30 free fermions in a floor plan of eight rectangles

· A B C
D E · F
G H · ·

The lettered columns are 2, 1, 2 and 1 wide, and the rows, from the top, 2, 1 and 2 high. Spinless fermions fill the lowest 30 levels λₙ of the continuum −∇² in their union, which has hard walls. Bound each level and the total energy. Do these levels obey Pólya's conjecture?

Bounds are rounded outwards (lower ones down, upper ones up), and the levels' ratios to Pólya's bound are rounded down. Gaps and percentages come from the printed bounds.

With area 18, the Li–Yau bound on the sum is 2π×30²/18 ≥ 314.1. Cutting the region into rectangles, and freeing each side that isn't entirely wall, lowers every level. A rectangle's levels are π² times the sum of (half-waves/length)² along x and y:

piece | size | hard on | levels/π²
ABC | 4×2 | left, right, top | (1/4)² + (1/4)² = 1/8; (1/2)² + (1/4)² = 5/16; (1/4)² + (3/4)² = 5/8; (3/4)² + (1/4)² = 5/8; (1/2)² + (3/4)² = 13/16; 1 + (1/4)² = 17/16; (3/4)² + (3/4)² = 9/8; 1 + (3/4)² = 25/16; (1/4)² + (5/4)² = 13/8; (5/4)² + (1/4)² = 13/8; (1/2)² + (5/4)² = 29/16; (3/4)² + (5/4)² = 17/8; (5/4)² + (3/4)² = 17/8; (3/2)² + (1/4)² = 37/16; too high: 1 + (5/4)² = 41/16
DEGH | 3×3 | left, right, bottom | (1/3)² + (1/6)² = 5/36; (1/3)² + (1/2)² = 13/36; (2/3)² + (1/6)² = 17/36; (2/3)² + (1/2)² = 25/36; (1/3)² + (5/6)² = 29/36; 1 + (1/6)² = 37/36; (2/3)² + (5/6)² = 41/36; 1 + (1/2)² = 5/4; (1/3)² + (7/6)² = 53/36; 1 + (5/6)² = 61/36; (2/3)² + (7/6)² = 65/36; (4/3)² + (1/6)² = 65/36; (4/3)² + (1/2)² = 73/36; (1/3)² + (3/2)² = 85/36; 1 + (7/6)² = 85/36; too high: (4/3)² + (5/6)² = 89/36
F | 1×1 | left, right, bottom | 1 + (1/2)² = 5/4; too high: 1 + (3/2)² = 13/4

Hard partitions raise every level:

piece | size | levels/π²
ABC | 4×2 | (1/4)² + (1/2)² = 5/16; (1/2)² + (1/2)² = 1/2; (3/4)² + (1/2)² = 13/16; (1/4)² + 1 = 17/16; (1/2)² + 1 = 5/4; 1 + (1/2)² = 5/4; (3/4)² + 1 = 25/16; (5/4)² + (1/2)² = 29/16; 1 + 1 = 2; (1/4)² + (3/2)² = 37/16; (1/2)² + (3/2)² = 5/2; (3/2)² + (1/2)² = 5/2; (5/4)² + 1 = 41/16; (3/4)² + (3/2)² = 45/16; too high: 1 + (3/2)² = 13/4
DEGH | 3×3 | (1/3)² + (1/3)² = 2/9; (1/3)² + (2/3)² = 5/9; (2/3)² + (1/3)² = 5/9; (2/3)² + (2/3)² = 8/9; (1/3)² + 1 = 10/9; 1 + (1/3)² = 10/9; (2/3)² + 1 = 13/9; 1 + (2/3)² = 13/9; (1/3)² + (4/3)² = 17/9; (4/3)² + (1/3)² = 17/9; 1 + 1 = 2; (2/3)² + (4/3)² = 20/9; (4/3)² + (2/3)² = 20/9; 1 + (4/3)² = 25/9; (4/3)² + 1 = 25/9; too high: (1/3)² + (5/3)² = 26/9
F | 1×1 | 1 + 1 = 2; too high: 1 + 2² = 5

Crouzeix–Raviart levels μₙ on triangles of diameter at most h give 1/λₙ ≤ 1/μₙ + (0.1893h)² (Liu). This proves λ₃₄ ≥ 30.5, which lets the Lehmann–Goerisch method turn 33 piecewise polynomial Ritz functions into lower bounds. Level by level, there are four lower bounds and two upper ones:

n | ≥ cut | ≥ enclosing 6×5 box | ≥ Liu | ≥ Lehmann | ≤ Ritz | ≤ partitioned
1 | 1.23 | 0.66 | 2.16 | 2.16938 | 2.16939 | 2.20
2 | 1.37 | 1.49 | 3.00 | 3.01163 | 3.01164 | 3.09
3 | 3.08 | 1.85 | 4.64 | 4.67063 | 4.67065 | 4.94
4 | 3.56 | 2.67 | 5.29 | 5.32034 | 5.32035 | 5.49
5 | 4.66 | 2.86 | 5.46 | 5.48266 | 5.48267 | 5.49
6 | 6.16 | 3.82 | 7.45 | 7.50274 | 7.50276 | 8.02
7 | 6.16 | 4.04 | 8.39 | 8.44408 | 8.44410 | 8.78
8 | 6.85 | 4.64 | 9.90 | 9.97882 | 9.97884 | 10.49
9 | 7.95 | 4.78 | 10.11 | 10.19775 | 10.19778 | 10.97
10 | 8.01 | 5.96 | 10.88 | 10.95774 | 10.95776 | 10.97
11 | 10.14 | 6.02 | 10.97 | 11.05423 | 11.05424 | 12.34
12 | 10.48 | 6.59 | 12.22 | 12.31424 | 12.31425 | 12.34
13 | 11.10 | 7.24 | 12.58 | 12.69361 | 12.69364 | 14.26
14 | 11.24 | 7.41 | 13.89 | 14.00985 | 14.00987 | 14.26
15 | 12.33 | 7.93 | 14.13 | 14.24683 | 14.24685 | 15.43
16 | 12.33 | 8.43 | 15.68 | 15.82182 | 15.82184 | 17.89
17 | 14.53 | 8.78 | 17.09 | 17.27589 | 17.27593 | 18.65
18 | 15.42 | 10.14 | 17.88 | 18.08407 | 18.08411 | 18.65
19 | 16.03 | 10.26 | 18.39 | 18.61612 | 18.61616 | 19.74
20 | 16.03 | 10.40 | 18.75 | 18.96818 | 18.96822 | 19.74
21 | 16.72 | 10.70 | 19.54 | 19.73919 | 19.73922 | 19.74
22 | 17.82 | 10.96 | 20.62 | 20.87063 | 20.87076 | 21.94
23 | 17.82 | 11.44 | 21.56 | 21.84392 | 21.84412 | 21.94
24 | 17.88 | 12.33 | 22.04 | 22.36816 | 22.36827 | 22.83
25 | 20.01 | 13.17 | 22.83 | 23.18099 | 23.18117 | 24.68
26 | 20.97 | 13.42 | 23.87 | 24.20156 | 24.20200 | 24.68
27 | 20.97 | 13.82 | 24.14 | 24.51091 | 24.51126 | 25.30
28 | 22.82 | 14.25 | 25.33 | 25.71683 | 25.71767 | 27.42
29 | 23.30 | 14.48 | 26.59 | 26.99928 | 27.00062 | 27.42
30 | 23.30 | 15.01 | 26.91 | 27.31662 | 27.31937 | 27.76

Below, bracketing sums the cut and partitioned columns, and the finer Liu row and the last row sum theirs. The other rows are separate runs. Rows with a polynomial degree use Lehmann–Goerisch and Ritz, on meshes that are plain or graded towards the re-entrant corners. Liu's totals are compared with the last upper bound.

method | size | total ≥ | total ≤ | gap/upper | time
bracketing | 3 and 3 pieces | 380 | 478 | 21% | –
Liu, h = 0.45 | 912 edges | 389.1 | – | 15% | 0.2 s
Liu, h = 0.11 | 15168 edges | 452.2 | – | 1.2% | 5.5 s
degree 2 | 273 functions | no bound, as Ritz value 33 is 31.32 | 475.2 | – | 30 ms
degree 3 | 649 functions | 452.7 | 458.7 | 1.3% | 0.1 s
degree 3, graded | 973 functions | 454.2 | 458.4 | 0.92% | 0.2 s
degree 5, graded | 3721 functions | 457.5687 | 457.5756 | 0.0015% | 0.5 s

Pólya's λₙ ≥ 4πn/18 holds for all 30: in order, the levels are at least 3.10, 2.15, 2.23, 1.90, 1.57, 1.79, 1.72, 1.78, 1.62, 1.56, 1.43, 1.46, 1.39, 1.43, 1.36, 1.41, 1.45, 1.43, 1.40, 1.35, 1.34, 1.35, 1.36, 1.33, 1.32, 1.33, 1.30, 1.31, 1.33, 1.30 times as high. Summed, it would give 324.6, or 71% of the last upper bound.